Temple and Schur bounds for V₆ as a 2×3 grid

Sites 1, 3, 4, 5, 6 are V⁴⁺ (s = 1/2); site 2 is V³⁺ (s = 1). H = Σ J Sᵢ·Sⱼ over 7 bonds (model values, cm⁻¹):
J = 60 on 1–2, 1–4, 2–3, 2–5, 3–6
J = 50 on 4–5, 5–6
Bound E(S), the lowest energy of total spin S, and find the ground state's spin.

Bounds are rounded outwards (lower ones down, upper ones up), and the squared elements w and the terms of Schur's sum are rounded up. Errors and differences come from the printed numbers.

With S(…) summing spins, H is H₀ = 60 S(1,3,5)·S(2,4,6) plus V = −60 S₁·S₆ − 60 S₃·S₄ − 10 S₄·S₅ − 10 S₅·S₆. If S(1,5), S(1,3,5), S(2,6) and S(2,4,6) have spins a, b, c and d, H₀ has Kambe's levels ε = −30 b(b+1) − 30 d(d+1) + 30 S(S+1). Piece by piece,
  −60 S₁·S₆ ≥ −60×(1/2)×(1/2) = −15
  −60 S₃·S₄ ≥ −60×(1/2)×(1/2) = −15
  −10 S₄·S₅ ≥ −10×(1/2)×(1/2) = −2.5
  −10 S₅·S₆ ≥ −10×(1/2)×(1/2) = −2.5
So V ≥ −15 − 15 − 2.5 − 2.5 = −35.

By Weyl, a sector's nth level is at least its nth ε − 35; ρ is this bound for n = 2. Its first Kambe state has ⟨H⟩ = η ≥ E, where each bond of V adds J × projection factors × the dot product of the groups it joins. V's squared elements w to other states follow from 6j symbols, and only nonzero ones are listed. Temple gives E ≥ η − Σw/(ρ − η) if η < ρ. The Schur complement gives E ≥ L if L < ρ and Σ w/(ε − 35 − L) ≤ η − L.

S = 1/2, 9 multiplets: (a, b, c, d) = (1, 3/2, 3/2, 2) at ε = −270, (1, 3/2, 1/2, 1) at −150, (1, 3/2, 3/2, 1) at −150, (0, 1/2, 1/2, 1) at −60, …
  η = −270 − 60×(1/3)×(1/4)×(−9/2) − 60×(1/3)×(1/4)×(−9/2) − 10×(1/4)×(1/3)×(−9/2) − 10×(1/3)×(1/4)×(−9/2) = −217.5, and ρ = −185.
  To (1, 3/2, 1/2, 1) at −150: w = (−60 − 10)²×5/216 < 113.43
  To (1, 3/2, 3/2, 1) at −150: w = (−60 + 3×60 + 3×10 − 10)²×5/1728 < 56.713
  To (0, 1/2, 1/2, 1) at −60: w = (−60 + 10)²×5/36 < 347.23
  To (0, 1/2, 3/2, 1) at −60: w = (−60 − 3×10 + 10)²×5/288 < 111.12
  To (1, 1/2, 1/2, 1) at −60: w = (−60 − 10)²×5/108 < 226.86
  To (1, 1/2, 3/2, 1) at −60: w = (−60 − 6×60 + 3×10 − 10)²×5/864 < 925.93
  Temple: E ≥ −217.5 − 1781.283/32.5 ≥ −272.4.
  Schur: L = −232.8 works, as 113.43/47.8 + 56.713/47.8 + 347.23/137.8 + 111.12/137.8 + 226.86/137.8 + 925.93/137.8 ≤ 2.374 + 1.187 + 2.52 + 0.807 + 1.647 + 6.72 = 15.255 ≤ 15.3.

S = 3/2, 10 multiplets: (a, b, c, d) = (1, 3/2, 3/2, 2) at ε = −180, (0, 1/2, 3/2, 2) at −90, (1, 1/2, 3/2, 2) at −90, (1, 3/2, 1/2, 1) at −60, …
  η = −180 − 60×(1/3)×(1/4)×(−3) − 60×(1/3)×(1/4)×(−3) − 10×(1/4)×(1/3)×(−3) − 10×(1/3)×(1/4)×(−3) = −145, and ρ = −125.
  To (0, 1/2, 3/2, 2) at −90: w = (−60 + 10 + 10)²×3/64 = 75
  To (1, 1/2, 3/2, 2) at −90: w = (−60 + 2×60 − 10 − 10)²×1/64 = 25
  To (1, 3/2, 1/2, 1) at −60: w = (−60 − 10)²×2/27 < 363
  To (1, 3/2, 3/2, 1) at −60: w = (−60 + 3×60 + 3×10 − 10)²×1/108 < 181.5
  To (0, 1/2, 1/2, 1) at 30: w = (−60 + 10)²×5/72 < 173.7
  To (0, 1/2, 3/2, 1) at 30: w = (−60 − 3×10 + 10)²×5/576 < 55.56
  To (1, 1/2, 1/2, 1) at 30: w = (−60 − 10)²×5/216 < 113.5
  To (1, 1/2, 3/2, 1) at 30: w = (−60 − 6×60 + 3×10 − 10)²×5/1728 < 463
  Temple: E ≥ −145 − 1450.26/20 ≥ −217.6, worse than Weyl's −215.
  Schur: L = −161.2 works, as 75/36.2 + 25/36.2 + 363/66.2 + 181.5/66.2 + 173.7/156.2 + 55.56/156.2 + 113.5/156.2 + 463/156.2 ≤ 2.08 + 0.7 + 5.49 + 2.75 + 1.12 + 0.36 + 0.73 + 2.97 = 16.2 ≤ 16.2.

Diagonalization certifies −227.547 ≤ E(1/2) ≤ −227.546. Errors from that upper end, relative to η − E ≈ −217.5 + 227.546 = 10.046, with Schur and Ritz keeping the lowest Kambe states exactly:
  Weyl: ≥ −305 (771%)
  Temple: ≥ −272.4 (446%)
  1 state: ≥ −232.8 (52%), ≤ −217.5 (100%)
  3 states: ≥ −230.1 (25%), ≤ −219.2 (83%)
  7 states: ≥ −227.573 (0.27%), ≤ −227.40 (1.5%)
Second-order perturbation theory, −217.5 − 113.43/120 − 56.713/120 − 347.23/210 − 111.12/210 − 226.86/210 − 925.93/210 ≈ −226.59, is too high by 9.5% of η − E.

For other spins Weyl gives E(5/2) ≥ −65 from (1, 3/2, 3/2, 2), E(7/2) ≥ 145 from (1, 3/2, 3/2, 2). So S = 1/2 is lowest, by between −161.2 + 227.546 = 66.346 and −145 + 227.547 = 82.547 cm⁻¹.